Two-electron density-matrix bounds for 1,2,4-triazine (C₃H₃N₃), (6e, 6o)

The model geometry is planar Cs, with these bond lengths in Å: C1–C2 1.40; C1–N3 1.32; C2–N1 1.32; N1–N2 1.30; C3–N2 1.32; C3–N3 1.33; C1–H1 1.08; C2–H2 1.08; C3–H3 1.08. Angles: N3–C1–C2 120°, N1–C2–C1 121°, C3–N3–C1 115°, H1–C1–C2 123°, H2–C2–C1 123°, H3–C3–N3 117°. H is the Coulomb Hamiltonian of 6 electrons in the 6 natural orbitals of a ¹A′ CASSCF/def2-SVP solution, with 18 inner orbitals (18 a′) kept full. This finite model is defined by its integrals in double precision, and its lower bounds say nothing about the continuum.

Orbitals (Cs labels; main atomic weights):
1 (a″): π(C–C, C–N, N–N); N3 2p 20%, C1 2p 18%, N1 2p 17%
2 (a″): π(C–C, C–N); C2 2p 32%, C3 2p 31%, N2 2p 18%
3 (a″): π(N1–N2, C1–N3); N3 2p 30%, N1 2p 29%, N2 2p 22%
4 (a″): π*(N1–N2, C1–N3); N1 2p 32%, N3 2p 25%, C1 2p 21%
5 (a″): π*(C–C, C–N); C3 2p 38%, C2 2p 28%, N2 2p 15%
6 (a″): π*(C–C, C–N, N–N); C1 2p 21%, C2 2p 19%, N3 2p 18%

The determinant Φ with occupations |222000⟩ lies at −278.4207 hartree. E is H's lowest singlet eigenvalue, in millihartree (mEh) from there, and −E will be called the correlation energy. How closely does each positivity condition bound E, and what does it forbid?

Energy bounds are rounded outwards (lower ones down, upper ones up). The gaps and percentages that follow come from the printed numbers, and are rounded down where marked ≥.

⟨H⟩ is linear in the one- and two-electron density matrices (the moments), so its minimum under conditions that every state obeys is a lower bound, here certified in interval arithmetic. The minimizing moments are called the optimum. With annihilators a, occupations n = a†a and their total N, ⟨B†B⟩ ≥ 0 for any linear combination B of monomials aa (D), a†a† (Q) or a†a (G). For aaa (T1) or a†aa (T2), the three-electron terms cancel in ⟨B†B + BB†⟩ ≥ 0. The moments are spin-invariant, and obey the sum rules ⟨X(N − 6)⟩ = ⟨XS_z⟩ = 0 for X = 1 or a†a. So the 6 electrons form 6 singlet and 9 triplet pairs, as do the 6 holes. The 372 distinct moments fill blocks of these sizes.
operators | A′ | A″
D, Q, spin 0 | 21 | 0
D, Q, spin 1 | 15 | 0
G, spin 0 | 36 | 0
G, spin 1 | 36 | 0
T1, spin 1/2 | 0 | 70
T1, spin 3/2 | 0 | 20
T2, spin 1/2 | 0 | 216
T2, spin 3/2 | 0 | 90

H couples Φ by V = 115 mEh to a function with occupations |211110⟩ that lies Δ = 742 above it, so those two alone reach about Δ/2 − √(V² + Δ²/4) = −17. Full CI (175 ¹A′ functions) gives a state Ψ with the leading weights |222000⟩ 0.875, |211110⟩ 0.034, |220200⟩ 0.024, |202020⟩ 0.021, |121101⟩ 0.016, |112011⟩ 0.012 and occupations 1.955, 1.897, 1.889, 0.117, 0.100, 0.043. Ψ proves E ≤ −89.401 and is numerically exact, so a lower bound's gap to that is its own slack. Among cheaper upper bounds, CISD (55 functions) gives −82.6, CISDT (120 functions) gives −84.0 and CISDTQ (165 functions) gives −89.327.

In the ladder, Pauli caps each spin orbital at one electron. An eigenvalue is the least value of a condition's mean square over B with coefficients of norm 1, and the last column has those below −10⁻⁵ of the next two conditions, at each optimum.
conditions | E ≥ | gap | gap over −E | seconds | eigenvalues
D | −1580 | 1490.599 | 1667% | 0.06 | Q −2.0, G −5.9
D+Pauli | −1254 | 1164.599 | 1303% | 0.05 | Q −1.0, G −3.4
DQ | −440 | 350.599 | 392% | 0.05 | G −2.0, T1 −0.50
DG | −107.68 | 18.279 | 20% | 0.1 | Q −0.045, T1 −0.050
DQG | −103.70 | 14.299 | 16% | 0.1 | T1 −0.015, T2 −0.022
DQG+T1 | −92.71 | 3.309 | 3.7% | 0.2 | T2 −0.0020
DQG+T2 | −89.985 | 0.584 | 0.65% | 1.2 | T1 −0.00005
DQG+T1+T2 | −89.983 | 0.582 | 0.65% | 1.5 | –

D alone lets orbital 3 [π(N1–N2, C1–N3)] hold 2.85 electrons, and Pauli closes 22% of the D gap.

The D+Pauli optimum violates Q, for example on orbitals 1 [π(C–C, C–N, N–N)] and 3 [π(N1–N2, C1–N3)]. Take B₁ = a†₃↑a†₃↓ and B₂ = a†₁↑a†₁↓.
rounded mean of | Ψ | D+Pauli
B₁†B₁ = (1−n₃↑)(1−n₃↓) = 1 − n₃↑ − n₃↓ + n₃↑n₃↓ | 0.030 | 0.941
B₂†B₂ = (1−n₁↑)(1−n₁↓) = 1 − n₁↑ − n₁↓ + n₁↑n₁↓ | 0.007 | 0.921
B₁†B₂ = a₃↓a₃↑a†₁↑a†₁↓ = a†₁↑a†₁↓a₃↓a₃↑ | 0.011 | −1.891
In the last column the cross term's size exceeds the Cauchy–Schwarz limit √(0.941×0.921) = 0.931. For B = B₁ + B₂, ⟨B†B⟩ = 0.941 + 0.921 − 2×1.891 = −1.920, against 0.059 in Ψ. In all, Q closes 70% of the D+Pauli gap. Imposing this 2×2 block alone gives E ≥ −1169, or 10% of the gain from Q. All of Q on these 2 orbitals gives E ≥ −1057, or 24% of that gain.

The DQ optimum violates G, for example on orbitals 1 [π(C–C, C–N, N–N)], 2 [π(C–C, C–N)], 5 [π*(C–C, C–N)] and 6 [π*(C–C, C–N, N–N)]. Take B₁ = a†₁↑a₅↓ and B₂ = a†₂↑a₆↓.
rounded mean of | Ψ | DQ
B₁†B₁ = (1−n₁↑)n₅↓ = n₅↓ − n₁↑n₅↓ | 0.005 | −0.078
B₂†B₂ = (1−n₂↑)n₆↓ = n₆↓ − n₂↑n₆↓ | 0.004 | −0.165
B₁†B₂ = a†₅↓a₁↑a†₂↑a₆↓ = −a†₂↑a†₅↓a₆↓a₁↑ | 0.003 | 0.487
The last column's −0.165 for B₂ is already impossible, and the cross term makes it worse. For B = B₁ − B₂, ⟨B†B⟩ = −0.078 − 0.165 − 2×0.487 = −1.217, against 0.003 in Ψ. In all, G closes 96% of the DQ gap. Imposing this 2×2 block alone gains next to nothing. All of G on these 4 orbitals gives E ≥ −229.4, or 63% of the gain from G.

The DG optimum violates Q, for example on orbitals 2 [π(C–C, C–N)], 3 [π(N1–N2, C1–N3)] and 4 [π*(N1–N2, C1–N3)]. Take B₁ = a†₄↑a†₄↓, B₂ = a†₃↑a†₃↓ and B₃ = a†₂↑a†₂↓.
rounded mean of | Ψ | DG
B₁†B₁ = (1−n₄↑)(1−n₄↓) = 1 − n₄↑ − n₄↓ + n₄↑n₄↓ | 0.915 | 0.921
B₂†B₂ = (1−n₃↑)(1−n₃↓) = 1 − n₃↑ − n₃↓ + n₃↑n₃↓ | 0.030 | 0.028
B₃†B₃ = (1−n₂↑)(1−n₂↓) = 1 − n₂↑ − n₂↓ + n₂↑n₂↓ | 0.027 | 0.028
B₁†B₂ = a₄↓a₄↑a†₃↑a†₃↓ = a†₃↑a†₃↓a₄↓a₄↑ | −0.156 | −0.158
B₁†B₃ = a₄↓a₄↑a†₂↑a†₂↓ = a†₂↑a†₂↓a₄↓a₄↑ | −0.045 | −0.090
B₂†B₃ = a₃↓a₃↑a†₂↑a†₂↓ = a†₂↑a†₂↓a₃↓a₃↑ | 0.012 | −0.005
For B = B₁ + 4B₂ + 3B₃, the last column gives ⟨B†B⟩ = 0.921 + 16×0.028 + 9×0.028 − 8×0.158 − 6×0.090 − 24×0.005 = −0.303, against 0.408 in Ψ. In all, Q closes 22% of the DG gap. Imposing this 3×3 block alone gives E ≥ −107.59, or 2.3% of the gain from Q. All of Q on these 3 orbitals gives E ≥ −107.59, or 2.3% of that gain.

The DQG optimum violates T1, for example on orbitals 1 [π(C–C, C–N, N–N)], 2 [π(C–C, C–N)], 3 [π(N1–N2, C1–N3)], 4 [π*(N1–N2, C1–N3)] and 5 [π*(C–C, C–N)]. Take B₁ = a₃↑a₂↑a₁↑ and B₂ = a₅↑a₄↑a₁↑ (braces are anticommutators).
rounded mean of | Ψ | DQG
{B₁†, B₁} = n₁↑n₂↑n₃↑ + (1−n₁↑)(1−n₂↑)(1−n₃↑) = 1 − n₁↑ − n₂↑ − n₃↑ + n₁↑n₂↑ + n₁↑n₃↑ + n₂↑n₃↑ | 0.882 | 0.894
{B₂†, B₂} = n₁↑n₄↑n₅↑ + (1−n₁↑)(1−n₄↑)(1−n₅↑) | 0.014 | 0.001
{B₁†, B₂} = [n₁↑ + (1−n₁↑)]a†₂↑a†₃↑a₅↑a₄↑ = a†₂↑a†₃↑a₅↑a₄↑ | −0.075 | −0.091
In the last column the cross term's size exceeds the Cauchy–Schwarz limit √(0.894×0.001) = 0.030. For B = B₁ + 7B₂, ⟨B†B + BB†⟩ = 0.894 + 49×0.001 − 14×0.091 = −0.331, against 0.518 in Ψ. In all, T1 closes 77% of the DQG gap. Imposing this 2×2 block alone gives E ≥ −103.32, or 3.5% of the gain from T1. All of T1 on these 5 orbitals gives E ≥ −101.00, or 25% of that gain.

The DQG optimum violates T2, for example on orbitals 1 [π(C–C, C–N, N–N)], 2 [π(C–C, C–N)] and 4 [π*(N1–N2, C1–N3)]. Take B₁ = a†₁↓a₄↑a₂↑ and B₂ = a†₂↓a₄↑a₁↑.
rounded mean of | Ψ | DQG
{B₁†, B₁} = (1−n₁↓)n₂↑n₄↑ + n₁↓(1−n₂↑)(1−n₄↑) = n₁↓ − n₁↓n₂↑ − n₁↓n₄↑ + n₂↑n₄↑ | 0.029 | 0.030
{B₂†, B₂} = n₁↑(1−n₂↓)n₄↑ + (1−n₁↑)n₂↓(1−n₄↑) | 0.011 | −0.003
{B₁†, B₂} = −[n₄↑ + (1−n₄↑)]a†₂↑a†₂↓a₁↓a₁↑ = −a†₂↑a†₂↓a₁↓a₁↑ | −0.009 | −0.016
The last column's −0.003 for B₂ is already impossible, and the cross term makes it worse. For B = B₁ + 2B₂, ⟨B†B + BB†⟩ = 0.030 − 4×0.003 − 4×0.016 = −0.046, against 0.037 in Ψ. In all, T2 closes 96% of the DQG gap. Imposing this 2×2 block alone gives E ≥ −103.23, or 3.4% of the gain from T2. All of T2 on these 3 orbitals gives E ≥ −103.08, or 4.5% of that gain.

T2 closes 82% of the DQG+T1 gap. Its eigenvalue −0.0020 at that optimum belongs to B = 0.34 a†₄↓a₆↑a₃↓ − 0.25 a†₄↓a₆↓a₃↑ + 0.22 a†₅↓a₆↑a₂↓ − 0.19 a†₂↓a₅↑a₁↓ − 0.19 a†₆↓a₅↓a₅↑ + …

The optima's moments, here and above, are uncertified. In this selection, n with no arrow counts both spins, and S is an orbital's spin.
rounded mean of | Ψ | DQG+T1+T2 | DQG+T1 | DQG | DQ
n₁ | 1.955 | 1.954 | 1.954 | 1.944 | 1.000
n₂ | 1.897 | 1.895 | 1.887 | 1.885 | 1.000
n₃ | 1.889 | 1.887 | 1.881 | 1.880 | 1.000
n₄ | 0.117 | 0.119 | 0.126 | 0.127 | 1.000
n₅ | 0.100 | 0.102 | 0.109 | 0.110 | 1.000
n₆ | 0.043 | 0.043 | 0.043 | 0.055 | 1.000
a†₄↑a†₄↓a₃↓a₃↑ | −0.156 | −0.156 | −0.160 | −0.154 | −0.425
a†₅↑a†₅↓a₂↓a₂↑ | −0.145 | −0.145 | −0.149 | −0.141 | −0.149
a†₄↑a†₄↓a₁↓a₁↑ | −0.049 | −0.050 | −0.050 | −0.078 | 0.133
S₃·S₅ | −0.024 | −0.024 | −0.026 | −0.029 | −0.003
S₂·S₄ | −0.024 | −0.024 | −0.026 | −0.029 | −0.001

So −89.983 ≤ E ≤ −89.401. CISD provably holds at least 82.6/103.70 ≥ 79.6% of the correlation energy by DQG, and 82.6/89.983 ≥ 91.7% by DQG+T1+T2.